Temple–Kato bounds from the top down for a quadratic-plus-quartic potential in two dimensions

(a) A particle in two dimensions has H = −∇² + V with V = r⁴/5 − r²/2 (ħ²/2m = 1). E₀ < E₁ < … are its levels among radial states. Starting from a crude lower bound on E₂, enclose E₁ and then E₀.
(b) E₀ < E₁ < … are its levels with angular momentum ℓ = 2. The rest is as in (a).

Bounds are rounded outwards (lower ones down, upper ones up), and energy variances are rounded up. Gaps and percentages come from the rounded numbers as printed.

(a) Here ∇²ψ = ψ″ + ψ′/r, with weight r.

The harmonic potential V₀ = r² has levels eₙ = 4n + 2. Since
  V − V₀ + 17/6 = r⁴/5 − 3r²/2 + 17/6 = (1/5)(r² − 15/4)² + 1/48 ≥ 0
min–max gives E₂ ≥ 10 − 17/6 = 43/6.

Write η for a state's mean energy and σ² for its variance. For χ = (r² − 1)φ with φ = e^(−r²/2), (H − 4)χ = (r⁶/5 − 17r⁴/10 + 7r²/2 − 2)φ. Averaging over the normalized φ², ⟨rⁿ⁺²⟩/⟨rⁿ⟩ = (n + 2)/2, so ⟨r²⟩ = 1, ⟨r⁴⟩ = 2, ⟨r⁶⟩ = 6, ⟨r⁸⟩ = 24, ⟨r¹⁰⟩ = 120 and ⟨r¹²⟩ = 720. Then
  ‖χ‖² = ⟨r⁴ − 2r² + 1⟩ = 2 − 2 + 1 = 1
  (χ, (H − 4)χ) = ⟨r⁸/5 − 19r⁶/10 + 26r⁴/5 − 11r²/2 + 2⟩ = 24/5 − 57/5 + 52/5 − 11/2 + 2 = 3/10
  ‖(H − 4)χ‖² = ⟨r¹²/25 − 17r¹⁰/25 + 429r⁸/100 − 127r⁶/10 + 381r⁴/20 − 14r² + 4⟩ = 144/5 − 408/5 + 2574/25 − 381/5 + 381/10 − 14 + 4 = 103/50
so η₁ = 4 + 3/10 and σ₁² = 103/50 − (3/10)² = 197/100. As (H − E₁)(H − 43/6) ≥ 0, E₁ ≥ 43/10 − (197/100)/(43/6 − 43/10) = 3107/860 > 3.6127.

Now E₁ ≥ 7/2 serves in Temple's inequality for the lowest level. For ψ = (1 + 2r²/5)φ with φ = e^(−3r²/5), (H − 1)ψ = (2r⁶/25 − 72r⁴/125 + 27r²/50 − 1/5)φ. Averaging over the normalized φ², ⟨rⁿ⁺²⟩/⟨rⁿ⟩ = 5(n + 2)/12, so ⟨r²⟩ = 5/6, ⟨r⁴⟩ = 25/18, ⟨r⁶⟩ = 125/36, ⟨r⁸⟩ = 625/54, ⟨r¹⁰⟩ = 15625/324 and ⟨r¹²⟩ = 78125/324. Then
  ‖ψ‖² = ⟨4r⁴/25 + 4r²/5 + 1⟩ = 2/9 + 2/3 + 1 = 17/9
  (ψ, (H − 1)ψ) = ⟨4r⁸/125 − 94r⁶/625 − 9r⁴/25 + 23r²/50 − 1/5⟩ = 10/27 − 47/90 − 1/2 + 23/60 − 1/5 = −253/540
  ‖(H − 1)ψ‖² = ⟨4r¹²/625 − 288r¹⁰/3125 + 6534r⁸/15625 − 2044r⁶/3125 + 261r⁴/500 − 27r²/125 + 1/25⟩ = 125/81 − 40/9 + 121/25 − 511/225 + 29/40 − 9/50 + 1/25 = 4093/16200
so η = 1 + (−253/540)/(17/9) = 767/1020 and σ² = (4093/16200)/(17/9) − (253/1020)² < 0.0723. Thus E₀ ≥ 767/1020 − 0.0723/(7/2 − 767/1020) > 0.7256.

Since E₀ ≤ 767/1020, also (H − 767/1020)(H − E₁) ≥ 0, and χ gives Kato's E₁ ≤ 43/10 + (197/100)/(43/10 − 767/1020) < 4.8553.

So 0.7256 ≤ E₀ ≤ 0.7520, a gap of 2.5% of the zero-point energy (1.05). Numerically (uncertified) E₀ ≈ 0.73994. On the same scale the lower bound misses it by 1.4%, and the upper by 1.1%. The interval 3.6127 ≤ E₁ ≤ 4.8553, around the numerical 4.32153, is 35% of the numerical spacing. Note that η₁ ≈ 4.30000 lies below E₁, so it is no upper bound.

(b) Writing ψ = r²e^(2iθ)f(r) makes f a radial function in 6 dimensions, with ∇²f = f″ + 5f′/r and weight r⁵.

The harmonic potential V₀ = 16r²/9 has levels eₙ = (4/3)(4n + 6). Since
  V − V₀ + 13/2 = r⁴/5 − 41r²/18 + 13/2 = (1/5)(r² − 205/36)² + 19/1296 ≥ 0
min–max gives E₂ ≥ 56/3 − 13/2 = 73/6.

For χ = (r² − 5/2)φ with φ = e^(−2r²/3), (H − 9)χ = (r⁶/5 − 25r⁴/9 + 361r²/36 − 19/2)φ. Averaging over the normalized φ², ⟨rⁿ⁺²⟩/⟨rⁿ⟩ = 3(n + 6)/8, so ⟨r²⟩ = 9/4, ⟨r⁴⟩ = 27/4, ⟨r⁶⟩ = 405/16, ⟨r⁸⟩ = 3645/32, ⟨r¹⁰⟩ = 76545/128 and ⟨r¹²⟩ = 229635/64. Then
  ‖χ‖² = ⟨r⁴ − 5r² + 25/4⟩ = 27/4 − 45/4 + 25/4 = 7/4
  (χ, (H − 9)χ) = ⟨r⁸/5 − 59r⁶/18 + 611r⁴/36 − 2489r²/72 + 95/4⟩ = 729/32 − 2655/32 + 1833/16 − 2489/32 + 95/4 = 11/32
  ‖(H − 9)χ‖² = ⟨r¹²/25 − 10r¹⁰/9 + 9499r⁸/810 − 48203r⁶/810 + 198721r⁴/1296 − 6859r²/36 + 361/4⟩ = 45927/320 − 42525/64 + 85491/64 − 48203/32 + 198721/192 − 6859/16 + 361/4 = 2443/480
so η₁ = 9 + (11/32)/(7/4) = 515/56 and σ₁² = (2443/480)/(7/4) − (11/56)² < 2.87. As (H − E₁)(H − 73/6) ≥ 0, E₁ ≥ 515/56 − 2.87/(73/6 − 515/56) > 8.230.

Now E₁ ≥ 41/5 serves in Temple's inequality for the lowest level. For f = (1 + r²/3)φ with φ = e^(−2r²/3), (H − 4)f = (r⁶/15 − 151r⁴/270 + 5r²/6)φ. With the same moments,
  ‖f‖² = ⟨r⁴/9 + 2r²/3 + 1⟩ = 3/4 + 3/2 + 1 = 13/4
  (f, (H − 4)f) = ⟨r⁸/45 − 97r⁶/810 − 38r⁴/135 + 5r²/6⟩ = 81/32 − 97/32 − 19/10 + 15/8 = −21/40
  ‖(H − 4)f‖² = ⟨r¹²/225 − 151r¹⁰/2025 + 30901r⁸/72900 − 151r⁶/162 + 25r⁴/36⟩ = 5103/320 − 28539/640 + 30901/640 − 755/32 + 75/16 = 117/160
so η = 4 + (−21/40)/(13/4) = 499/130 and σ² = (117/160)/(13/4) − (21/130)² < 0.199. Thus E₀ ≥ 499/130 − 0.199/(41/5 − 499/130) > 3.792.

Since E₀ ≤ 499/130, also (H − 499/130)(H − E₁) ≥ 0, and χ gives Kato's E₁ ≤ 515/56 + 2.87/(515/56 − 499/130) < 9.733.

So 3.792 ≤ E₀ ≤ 3.839, a gap of 1.1% of the height above the bottom of the well (4.13). Numerically (uncertified) E₀ ≈ 3.8214. On the same scale the lower bound misses it by 0.71%, and the upper by 0.43%. The interval 8.230 ≤ E₁ ≤ 9.733, around the numerical 8.8945, is 30% of the numerical spacing.